Local energies for atoms coupled to cavities on a graph of seven sites and nine bonds

The bonds ⟨ij⟩ are 1–2, 2–3, 2–4, 2–5, 3–5, 3–6, 4–5, 4–6, 5–7. N bosonic excitations hop by −Σ t(bᵢ†bⱼ + bⱼ†bᵢ). On sites 1 and 7 a two-level atom holds at most one, at energy δ, and elsewhere a cavity holds any number, at energy 0. Enclose the lowest eigenvalue E₀ for
  (a) N = 2; t = 3; δ = −1
  (b) N = 2; t = 2; δ = 1

Bounds are rounded outwards (lower ones down, upper ones up). Percentages come from the rounded numbers as printed.

(a) Use the symmetric wavefunction ψ of the N positions, labelled by the sites' occupations. A hop from a site with n bosons then carries a factor n. No off-diagonal element is positive, so by Perron–Frobenius some ground state is nonnegative and has every symmetry. Up to the site permutations (3 4) and (1 7)(2 5), the amplitudes (with their weights) are ψ₁ on 1100000 (4), ψ₂ on 1010000 (8), ψ₃ on 1000100 (4), ψ₄ on 1000010 (4), ψ₅ on 1000001 (2), ψ₆ on 0200000 (2), ψ₇ on 0110000 (8), ψ₈ on 0100100 (2), ψ₉ on 0100010 (4), ψ₁₀ on 0020000 (2), ψ₁₁ on 0011000 (2), ψ₁₂ on 0010010 (4), ψ₁₃ on 0000020 (1). The weight w counts the configurations that share an amplitude, times N!/Π nᵢ!. H is symmetric for the squared norm Σ wψ², and ⟨H⟩ = Σ wψ(Hψ)/Σ wψ². On the amplitudes, H acts as
  (Hψ)₁ = −ψ₁ − 6ψ₂ − 3ψ₃ − 3ψ₆
  (Hψ)₂ = −3ψ₁ − ψ₂ − 3ψ₃ − 3ψ₄ − 3ψ₇
  (Hψ)₃ = −3ψ₁ − 6ψ₂ − ψ₃ − 3ψ₅ − 3ψ₈
  (Hψ)₄ = −6ψ₂ − ψ₄ − 3ψ₉
  (Hψ)₅ = −6ψ₃ − 2ψ₅
  (Hψ)₆ = −6ψ₁ − 12ψ₇ − 6ψ₈
  (Hψ)₇ = −3ψ₂ − 3ψ₆ − 3ψ₇ − 3ψ₈ − 3ψ₉ − 3ψ₁₀ − 3ψ₁₁
  (Hψ)₈ = −6ψ₃ − 6ψ₆ − 12ψ₇
  (Hψ)₉ = −3ψ₄ − 6ψ₇ − 3ψ₉ − 6ψ₁₂
  (Hψ)₁₀ = −12ψ₇ − 6ψ₁₂
  (Hψ)₁₁ = −12ψ₇ − 6ψ₁₂
  (Hψ)₁₂ = −6ψ₉ − 3ψ₁₀ − 3ψ₁₁ − 3ψ₁₃
  (Hψ)₁₃ = −12ψ₁₂
The row sums are −13, −13, −16, −10, −8, −24, −21, −24, −18, −18, −18, −15, −12, so E₀ ≥ −24 (Gershgorin).

For any positive ψ, the lowest level is a weighted average of the entry-by-entry ratios Hψ/ψ, as the overlap of ψ with that nonnegative ground state shows. So the least ratio is a lower bound (Barta), while ⟨H⟩ is an upper bound. ψ = (3, 3, 3, 2, 2, 6, 5, 6, 4, 4, 4, 3, 2) gives Hψ = (−48, −42, −54, −32, −22, −114, −96, −114, −66, −78, −78, −54, −36), with ratios −16, −14, −18, −16, −11, −19, −19.2, −19, −16.5, −19.5, −19.5, −18, −18. The least gives E₀ ≥ −39/2 = −19.5, and ⟨H⟩ = (−576 − 1008 − 648 − 256 − 88 − 1368 − 3840 − 1368 − 1056 − 624 − 624 − 648 − 72)/(36 + 72 + 36 + 16 + 8 + 72 + 200 + 72 + 64 + 32 + 32 + 36 + 4) = −1522/85 ≤ −17.9058.

ψ = (7, 6, 7, 4, 3, 19, 16, 19, 11, 14, 14, 10, 7) gives Hψ = (−121, −108, −130, −73, −48, −348, −297, −348, −201, −252, −252, −171, −120), with ratios of about −17.29, −18, −18.57, −18.25, −16, −18.32, −18.56, −18.32, −18.27, −18, −18, −17.1, −17.14. The least gives E₀ ≥ −130/7 ≥ −18.5715, and ⟨H⟩ = (−3388 − 5184 − 3640 − 1168 − 288 − 13224 − 38016 − 13224 − 8844 − 7056 − 7056 − 6840 − 840)/(196 + 288 + 196 + 64 + 18 + 722 + 2048 + 722 + 484 + 392 + 392 + 400 + 49) ≤ −18.2160.

Hence −18.5715 ≤ E₀ ≤ −18.2160, a gap of 2.2% of the trial energy's depth below the best unsymmetrized configuration (at −2). Numerically (uncertified) E₀ ≈ −18.2306, so the lower bound has 96% of the slack.

(b) Now
  (Hψ)₁ = ψ₁ − 4ψ₂ − 2ψ₃ − 2ψ₆
  (Hψ)₂ = −2ψ₁ + ψ₂ − 2ψ₃ − 2ψ₄ − 2ψ₇
  (Hψ)₃ = −2ψ₁ − 4ψ₂ + ψ₃ − 2ψ₅ − 2ψ₈
  (Hψ)₄ = −4ψ₂ + ψ₄ − 2ψ₉
  (Hψ)₅ = −4ψ₃ + 2ψ₅
  (Hψ)₆ = −4ψ₁ − 8ψ₇ − 4ψ₈
  (Hψ)₇ = −2ψ₂ − 2ψ₆ − 2ψ₇ − 2ψ₈ − 2ψ₉ − 2ψ₁₀ − 2ψ₁₁
  (Hψ)₈ = −4ψ₃ − 4ψ₆ − 8ψ₇
  (Hψ)₉ = −2ψ₄ − 4ψ₇ − 2ψ₉ − 4ψ₁₂
  (Hψ)₁₀ = −8ψ₇ − 4ψ₁₂
  (Hψ)₁₁ = −8ψ₇ − 4ψ₁₂
  (Hψ)₁₂ = −4ψ₉ − 2ψ₁₀ − 2ψ₁₁ − 2ψ₁₃
  (Hψ)₁₃ = −8ψ₁₂
The row sums are −7, −7, −9, −5, −2, −16, −14, −16, −12, −12, −12, −10, −8, so E₀ ≥ −16.

ψ = (2, 2, 2, 2, 1, 6, 5, 6, 4, 4, 4, 3, 2) gives Hψ = (−22, −20, −24, −14, −6, −72, −62, −72, −44, −52, −52, −36, −24), with ratios −11, −10, −12, −7, −6, −12, −12.4, −12, −11, −13, −13, −12, −12. The least gives E₀ ≥ −13, and ⟨H⟩ = (−176 − 320 − 192 − 112 − 12 − 864 − 2480 − 864 − 704 − 416 − 416 − 432 − 48)/(16 + 32 + 16 + 16 + 2 + 72 + 200 + 72 + 64 + 32 + 32 + 36 + 4) = −3518/297 ≤ −11.8451.

ψ = (6, 5, 6, 4, 2, 20, 17, 20, 12, 15, 15, 10, 7) gives Hψ = (−66, −61, −70, −40, −20, −240, −208, −240, −140, −176, −176, −122, −80), with ratios of about −11, −12.2, −11.67, −10, −10, −12, −12.24, −12, −11.67, −11.73, −11.73, −12.2, −11.43. The least gives E₀ ≥ −208/17 ≥ −12.2353, and ⟨H⟩ = (−1584 − 2440 − 1680 − 640 − 80 − 9600 − 28288 − 9600 − 6720 − 5280 − 5280 − 4880 − 560)/(144 + 200 + 144 + 64 + 8 + 800 + 2312 + 800 + 576 + 450 + 450 + 400 + 49) ≤ −11.9793.

Hence −12.2353 ≤ E₀ ≤ −11.9793, a gap of 2.1% of the trial energy's depth below the best unsymmetrized configuration (at 0). Numerically E₀ ≈ −11.9887, so the lower bound has 96% of the slack.